4 fermions (2 up, 2 down) with linear attraction and Coulomb repulsion in 3D

In the 3D continuum (ħ = 1), 4 fermions (2 up, 2 down) have H = Σ pᵢ²/2 + Σ (1/(4rᵢⱼ) + rᵢⱼ), with 6 pairs. Bound the lowest energy E at zero total momentum.

Final and intermediate bounds are rounded outwards (lower ones down, upper ones up), with their coefficients rounded in the safe direction. Gaps come from the printed numbers.

1. Hall and Post's identity. At zero total momentum Σ pᵢ² = Σ (pᵢ − pⱼ)²/4, so H is 1/2 of a sum over pairs of h = −∇² + 1/(2r) + 2r. Total spin at least 0 makes at least 3·4·2/8 = 3 of the 6 pairs triplets on average, and those are odd in r. Odd levels lie higher, so that least number is the worst case.

2. A Coulomb envelope. Positive powers of r are convex in 1/r, so they lie above their tangents, and −∇² − g/r ≥ −g²/(2ℓ + 2)² at angular momentum ℓ.
Touching at r = 1.1, h ≥ −∇² + 4.4 − 1.92/r ≥ 4.4 − 1.92²/4 = 3.4784 for even pairs.
Touching at r = 1.64, h ≥ −∇² + 6.56 − 4.8792/r ≥ 6.56 − 4.8792²/16 ≥ 5.0720 for odd pairs.
So E ≥ (3/2)·3.4784 + (3/2)·5.0720 ≥ 12.825.

3. Local energies. If φu > 0 and Q = r(h − ε)(φu)/φ ≥ 0, then h ≥ ε at that angular momentum, by Barta's inequality. The polynomial u is the series solution of Q = 0, cut off and rounded down.
Even pairs are lowest at ℓ = 0.
ε = 3.8, φ = exp(−1.4r): Q = −ru″ − (2 − 2.8r)u′ + (3.3 − 5.76r + 2r²)u.
Then u = 1 + 1.65r gives Q ≥ 4.305r − 7.504r² + 3.3r³ ≥ 0, as 7.504² ≤ 4·4.305·3.3.
ε = 3.99, φ = exp(−1.9r): Q = −ru″ − (2 − 3.8r)u′ + (4.3 − 7.6r + 2r²)u.
Then u = 1 + 2.15r + 1.63r² gives Q ≥ 0.035r + 5.057r² − 8.088r³ + 3.26r⁴ ≥ 0, as 8.088² ≤ 4·5.057·3.26.
ε = 4.09, φ = exp(−2.3r): Q = −ru″ − (2 − 4.6r)u′ + (5.1 − 9.38r + 2r²)u.
Then u = 1 + 2.55r + 2.55r² + 1.21r³ gives Q ≥ 0.055r + 0.026r² + 4.05r³ − 6.250r⁴ + 2.42r⁵ ≥ 0, as 6.250² ≤ 4·4.05·2.42.
Odd pairs are lowest at ℓ = 1.
ε = 5.2, φ = r·exp(−1.5r): Q = −ru″ − (4 − 3r)u′ + (6.5 − 7.45r + 2r²)u.
Then u = 1 + 1.6r gives Q ≥ 0.1 + 7.75r − 9.92r² + 3.2r³ ≥ 0, as 9.92² ≤ 4·7.75·3.2.
ε = 5.36, φ = r·exp(−2.1r): Q = −ru″ − (4 − 4.2r)u′ + (8.9 − 9.77r + 2r²)u.
Then u = 1 + 2.2r + 1.9r² gives Q ≥ 0.1 + 0.05r + 13.3r² − 14.2r³ + 3.8r⁴ ≥ 0, as 14.2² ≤ 4·13.3·3.8.
ε = 5.49, φ = r·exp(−2.4r): Q = −ru″ − (4 − 4.8r)u′ + (10.1 − 11.25r + 2r²)u.
Then u = 1 + 2.52r + 2.62r² + 1.40r³ gives Q ≥ 0.02 + 0.098r + 0.064r² + 9.865r³ − 10.51r⁴ + 2.8r⁵ ≥ 0, as 10.51² ≤ 4·9.865·2.8.
The first polynomials give E ≥ (3/2)·3.8 + (3/2)·5.2 = 13.5, and the last E ≥ (3/2)·4.09 + (3/2)·5.49 = 14.37.

4. A trial state. Fill the unit oscillator's orbitals, labelled by Cartesian quanta: (0,0,0) (1,0,0) for both spins. The pair distribution follows from the form factors ⟨a|e^(ik·r)|b⟩, quoted without e^(−x/2), where x = k²/2. Each mode contributes the Laguerre polynomial Lₙ(y) on the diagonal, and the squared modulus (m!/n!)y^(n−m)[Lₘ^(n−m)(y)]² between m < n quanta, with y half the square of that component of k. The squared form factors between different orbitals average to x/3 for (0,0,0)(1,0,0).
Averaged over directions, the square of the diagonal form factors' sum is 16 − 16x/3 + 0.8x².
Exchange removes the sum of all squared moduli, 2 + x²/5 (each spin).
Halving the rest, Σ⟨e^(ik·rᵢⱼ)⟩ = (6 − 8x/3 + x²/5)e^(−x). By Fourier transformation, xʲe^(−x) adds to ⟨rˢ⟩ the Gaussian's value times (−s/2)(1 − s/2)…(j − 1 − s/2).
In Σ⟨1/rᵢⱼ⟩ the powers of x count as 1, 1/2, 3/4 times √(2/π), which gives (6 − 4/3 + 0.15)·√(2/π) ≤ 3.8432.
In Σ⟨rᵢⱼ⟩ the powers of x count as 1, −1/2, −1/4 times 2√(2/π), which gives (6 + 4/3 − 0.05)·2√(2/π) ≤ 11.623.
No particle can lose a quantum, so the centre of mass is in its ground state, and the relative motion has the oscillator energy 2 + 9/2 = 13/2, half of it kinetic.

5. The upper bound. Stretching that state by t gives ⟨H⟩ ≤ 13/(4t²) + 0.9608/t + 11.623t. At t = 0.86, E ≤ 15.508.

Result: 14.37 ≤ E ≤ 15.508. Relative to the trial state's kinetic energy, (13/4)/0.86² ≈ 4.39, the gaps are 61.1% (Coulomb envelope), 45.7% (first polynomial) and 25.9% (last polynomial). The pair's numerical solution, which guided each ε, would give 14.802 (uncertified).